Ising model on the 1/5-depleted square lattice: how to share the energy among clusters

The infinite 1/5-depleted square lattice consists of the integer points (x, y) with x + 2y not divisible by 5, with metric R² = x² + y². Each site has a spin σ = ±1, and H = Σ J σᵢσⱼ − Σ h σᵢ, counting each pair once, with couplings labelled by symmetry class.

class | R² | example | pairs per site
1 | 1 | (1,0) to (2,0) | 1
1′ | 1 | (0,1) to (1,1) | 1/2
2 | 2 | (1,0) to (0,1), ends share no class-1 neighbours | 1
2′ | 2 | (1,0) to (2,1), ends share 2 class-1 neighbours | 1/2

Bound the ground-state energy per site, E₀, for (J₁, J₁′, J₂, J₂′, h) = (5, 1, 3, 3, 9), (10, 3, 1, 8, 12) and (4, 2, 1, 4, 5).

With spatial averages M = ⟨σ⟩ and C = ⟨σᵢσⱼ⟩, the energy per site is E = J₁C₁ + (1/2)J₁′C₁′ + J₂C₂ + (1/2)J₂′C₂′ − hM. If a cluster's energy ε averages to E over its symmetry images, then E₀ ≥ min ε. Equal shares divide each coefficient by the number of such terms in the cluster. Optimized shares, from a linear program, move weight between terms that are congruent under the lattice's symmetries. Consistent marginals also allow differences of congruent products that are not in H, which average to zero too. Every bound is checked exactly on all states. The clusters need not be nested, and a site's letter also stands for its value.

sites | cluster | terms in M, C₁, C₁′, C₂, C₂′ | states up to symmetry
4 | a (1,0), b (2,0), c (0,1), d (1,1) | 4, 2, 1, 1, 1 | 16
8 | a (1,−1), b (1,0), c (2,0), d (3,0), e (0,1), f (1,1), g (2,1), k (2,2) | 8, 4, 4, 4, 2 | 70
12 | a (0,−2), b (−1,−1), c (0,−1), d (1,−1), e (−2,0), f (−1,0), g (1,0), k (2,0), l (−1,1), m (0,1), o (1,1), p (0,2) | 12, 8, 4, 8, 4 | 1044

The 4-site cluster can be checked by hand. The table below lists its states up to symmetry, with their sums of the terms in M, C₁, C₁′, C₂, C₂′, and their energies.
For (5, 1, 3, 3, 9), equal shares for (M, C₁, C₁′, C₂, C₂′) are (−9/4, 5/2, 1/2, 3, 3/2), which gives ε₁ ≥ −21/2. Adding (17/12)d − (1/4)c + (11/12)b − (25/12)a, which averages to 0, gives ε₁′ ≥ −19/3.
For (10, 3, 1, 8, 12), equal shares are (−3, 5, 3/2, 1, 4), which gives ε₂ ≥ −23/2. Adding −(1/2)d + (1/2)c + b − a, which averages to 0, gives ε₂′ ≥ −19/2.
For (4, 2, 1, 4, 5), equal shares are (−5/4, 2, 1, 1, 2), which gives ε₃ ≥ −9/2. Adding −(1/12)d + (1/6)b − (1/12)a, which averages to 0, gives ε₃′ ≥ −13/3.

abcd | sums of its terms | 4ε₁ | 3ε₁′ | 2ε₂ | 2ε₂′ | 4ε₃ | 6ε₃′
++++ | 4, 2, 1, 1, 1 | 4 | 3 | 9 | 9 | 12 | 18
+++− | 2, 0, −1, 1, −1 | −14 | −19 | −21 | −19 | −18 | −26
++−+ | 2, 2, −1, −1, 1 | −6 | −3 | 11 | 9 | 6 | 9
++−− | 0, 0, 1, −1, −1 | −16 | −19 | −7 | −7 | −8 | −11
+−++ | 2, 0, 1, 1, −1 | −10 | −13 | −15 | −19 | −10 | −17
+−+− | 0, −2, −1, 1, 1 | −4 | −17 | −13 | −15 | −8 | −13
+−−+ | 0, 0, −1, −1, −1 | −20 | −19 | −13 | −19 | −16 | −26
+−−− | −2, −2, 1, −1, 1 | −6 | −17 | 1 | −3 | 2 | 2
−+++ | 2, −2, 1, −1, 1 | −42 | −19 | −23 | −19 | −18 | −26
−++− | 0, 0, −1, −1, −1 | −20 | −11 | −13 | −7 | −16 | −22
−+−+ | 0, −2, −1, 1, 1 | −4 | 11 | −13 | −11 | −8 | −11
−+−− | −2, 0, 1, 1, −1 | 26 | 25 | 9 | 13 | 10 | 17
−−++ | 0, 0, 1, −1, −1 | −16 | −5 | −7 | −7 | −8 | −13
−−+− | −2, 2, −1, −1, 1 | 30 | 21 | 35 | 37 | 26 | 39
−−−+ | −2, 0, −1, 1, −1 | 22 | 25 | 3 | 1 | 2 | 2
−−−− | −4, 2, 1, 1, 1 | 76 | 57 | 57 | 57 | 52 | 78

For (5, 1, 3, 3, 9), take σ = −1 only where 2x − y ≡ 2, 3 mod 5 (4-site cell). Its moments (M, C₁, C₁′, C₂, C₂′) are (0, −1, 1, −1, 1), so E₀ ≤ −6. The table gives a lowest state of each cluster under equal shares, and its lower bounds. Gaps, in brackets, are relative to the ordering energy (a uniformly random configuration’s energy minus this one’s), 6. Consistent marginals gain nothing over optimized shares on these clusters.

sites | lowest state | equal | optimized
4 | −+++ | −21/2 (75%) | −19/3 (5.6%)
8 | ++−++−++ | −8 (33%) | −6
12 | ++−+−++−+−++ | −7 (17%) | −19/3 (5.6%)

So E₀ = −6. On 4 sites equal shares pick −+++, which, averaged over the cluster's symmetries, gives ⟨a⟩ = −1 but ⟨d⟩ = 1, although these are congruent.

For (10, 3, 1, 8, 12), take σ = −1 only where 2x − y ≡ 1, 4, 8, 12 mod 15 (12-site cell). Its moments are (1/3, −1/3, −1/3, −1/3, 1/3), so E₀ ≤ −41/6. Gaps, in brackets, are relative to the ordering energy, 41/6. Consistent marginals gain nothing over optimized shares on these clusters.

sites | lowest state | equal | optimized
4 | −+++ | −23/2 (68%) | −19/2 (39%)
8 | ++−++−++ | −12 (76%) | −41/6
12 | ++−++−−++−++ | −21/2 (54%) | −19/2 (39%)

So E₀ = −41/6.

For (4, 2, 1, 4, 5), take σ = −1 only where 2x − y ≡ 2, 4, 8 mod 10 (8-site cell). Its moments are (1/4, 0, −1/2, −1/2, −1/2), so E₀ ≤ −13/4. Gaps, in brackets, are relative to the ordering energy, 13/4. Consistent marginals gain nothing over optimized shares on these clusters.

sites | lowest state | equal | optimized
4 | +++− | −9/2 (38%) | −13/3 (33%)
8 | +++++−−+ | −9/2 (38%) | −13/4
12 | +−+−++++−+−+ | −14/3 (44%) | −13/3 (33%)

So E₀ = −13/4. On 4 sites equal shares pick +++−, which gives ⟨b⟩ = 1 but ⟨d⟩ = −1.

The linear programs for the two largest clusters took 0.07 s on 8 sites and 0.3 s on 12 sites.